¹¹¹Cs in the d5/2–g7/2 shell model with pairing and quadrupole forces

¹¹¹Cs is modelled as five protons and six neutrons outside an inert ¹⁰⁰Sn core, in the finite basis of the orbits 1d5/2 and 0g7/2 at ε = 0 and 0.2 MeV. They interact only through isovector pairing of time-reversed states, with G = 0.2 MeV (so that a J = 0 pair in one orbit gains (j + ½)G), and the force −0.02 MeV·(r₁r₂/b²)² P₂(cos θ₁₂) between distinct nucleons, for oscillator orbitals of length b. Bound the ground-state energy E, the lowest of 425,199 levels.

After allowing for any numerical error, bounds are rounded outwards (lower ones down, upper ones up). Gaps come from the printed numbers, and each set of other percentages is rounded to sum to 100%, counting any unlisted rest.

Diagonal elements of the interaction V, in MeV:
d5/2–d5/2, J = 0…5: −0.74, −0.09, −0.01, 0.06, 0.07, −0.05
d5/2–g7/2, J = 1…6: −0.12, −0.05, 0.01, 0.08, 0.06, −0.06 (T = 0) and −0.12, −0.06, 0.02, 0.06, 0.06, −0.05 (T = 1)
g7/2–g7/2, J = 0…7: −0.94, −0.12, −0.07, −0.01, 0.05, 0.08, 0.05, −0.07
Between J = 0 pairs in d5/2, g7/2, V ≈ [−0.74, −0.70; −0.70, −0.94].

Average over all determinants of protons (d5/2)⁵, neutrons (d5/2)⁶. Pair counts times means of the unrounded V, isospin 0 then 1, are 17.5·(−0.020) + 37.5·(−0.012) for d5/2–d5/2. With Σε = 0, this centroid gives E ≤ −0.80.

H is the sum over 55 pairs of V + (ε₁ + ε₂)/10, whose lowest eigenvalues, with their (J, T), are at least −1.531 (0, 1), −0.133 (1, 0), −0.112 (0, 1) and −0.103 (1, 1). So E ≥ 55·(−1.531) ≥ −84.21. By Sasaki's bound one pair state holds at most (11 − 1)/2 = 5 pairs, so filling the multiplets gives E ≥ 15·(−1.531) + 15·(−0.133) + 15·(−0.112) + 10·(−0.103) ≥ −27.67.

Minimizing ⟨H⟩ over two-body density matrices that obey necessary conditions gives a lower bound. Coupled to good angular momentum, the matrix has 43 entries, with ⟨T²⟩ ≥ 3/4. D, Q and G require ⟨O†O⟩ ≥ 0 for O = aa, a†a† and a†a, and T1 and T2 require ⟨O†O + OO†⟩ ≥ 0 for a†a†a† and a†a†a, in blocks labelled by the rank and isospin of O. Where a row's optimum clearly violates a block not yet imposed, one is named.
conditions | blocks, largest size | E ≥ | gap | violated eigenvalue | time
D | 14, 3 | −84.19 | 1944% | G(1, 0): −3.6 | 10 ms
DQ | 28, 3 | −84.19 | 1944% | G(1, 0): −3.6 | 30 ms
DG | 30, 4 | −8.13 | 80% | T2(9/2, 1/2): −0.24 | 40 ms
DQG | 44, 4 | −8.13 | 80% | T2(9/2, 1/2): −0.24 | 40 ms
+T1 | 63, 17 | −7.54 | 65% | T2(3/2, 1/2): −0.15 | 0.2 s
+T2 | 84, 49 | −5.92 | 25% | – | 0.6 s
From above, Hartree–Fock (0.2 s) gives −2.06 and diagonalization (425,199 states, 35 s) gives −4.88. So −5.92 ≤ E ≤ −4.88 MeV, with the lower bound from the +T2 row, whose own certificate isn't printed. Gaps to that upper bound are shares of 4.08 MeV, the trial state's gain below the centroid.

In the trial state, the DQG certificate's squares make up its gap of 3.25 MeV (G 51%, D 49%). Of its 16 G blocks, these matter most. Listed, from unrounded values, are the lowest eigenvalue at the DQ optimum, the MeV lost if the block is dropped, its squares' value in the trial state, and the main transitions in its leading square.
block | eigenvalue | loss | value | transitions
(3, 0) | −3.64 | 1.8 | 0.20 | 94% g7/2→g7/2
(1, 0) | −3.64 | 1.3 | 0.18 | 65% g7/2→g7/2, 33% d5/2→d5/2
(5, 0) | −3.64 | 0.95 | 0.34 | 98% d5/2→d5/2
(6, 0) | −3.55 | 0.44 | 0.14 | 54% g7/2→d5/2, 46% d5/2→g7/2
(1, 1) | −0.94 | 0.36 | 0.51 | 70% g7/2→d5/2, 17% g7/2→g7/2, 9% d5/2→d5/2
(7, 0) | −3.46 | 0.35 | 0.02 | 100% g7/2→g7/2
(2, 0) | −3.55 | 0.31 | 0.08 | 60% g7/2→d5/2, 39% d5/2→g7/2
(4, 0) | −3.55 | 0.26 | 0.04 | 51% g7/2→d5/2, 49% d5/2→g7/2

The orbits' occupations (uncertified), and the number of pairs in the fullest J = 0 isotriplet, with I the total spin:
optimum | d5/2 | g7/2 | pairs | ⟨I²⟩
DQ | 4.86 | 6.14 | 55.00 | −1253.2
DQG | 4.85 | 6.15 | 4.46 | 0.0
+T1 | 5.12 | 5.88 | 4.46 | 0.0
+T2 | 5.82 | 5.18 | 4.14 | 1.5
Hartree–Fock | 6.57 | 4.43 | 1.34 | 31.1
diagonalization | 5.67 | 5.33 | 3.74 | 8.8

With ⟨H⟩ ≤ −4.88 added, the last rung proves that the lowest state has, on average, 2.60 to 8.49 nucleons in d5/2 and 2.51 to 8.40 in g7/2. So d5/2 holds at least 2.51 fewer than the 11 of simple filling.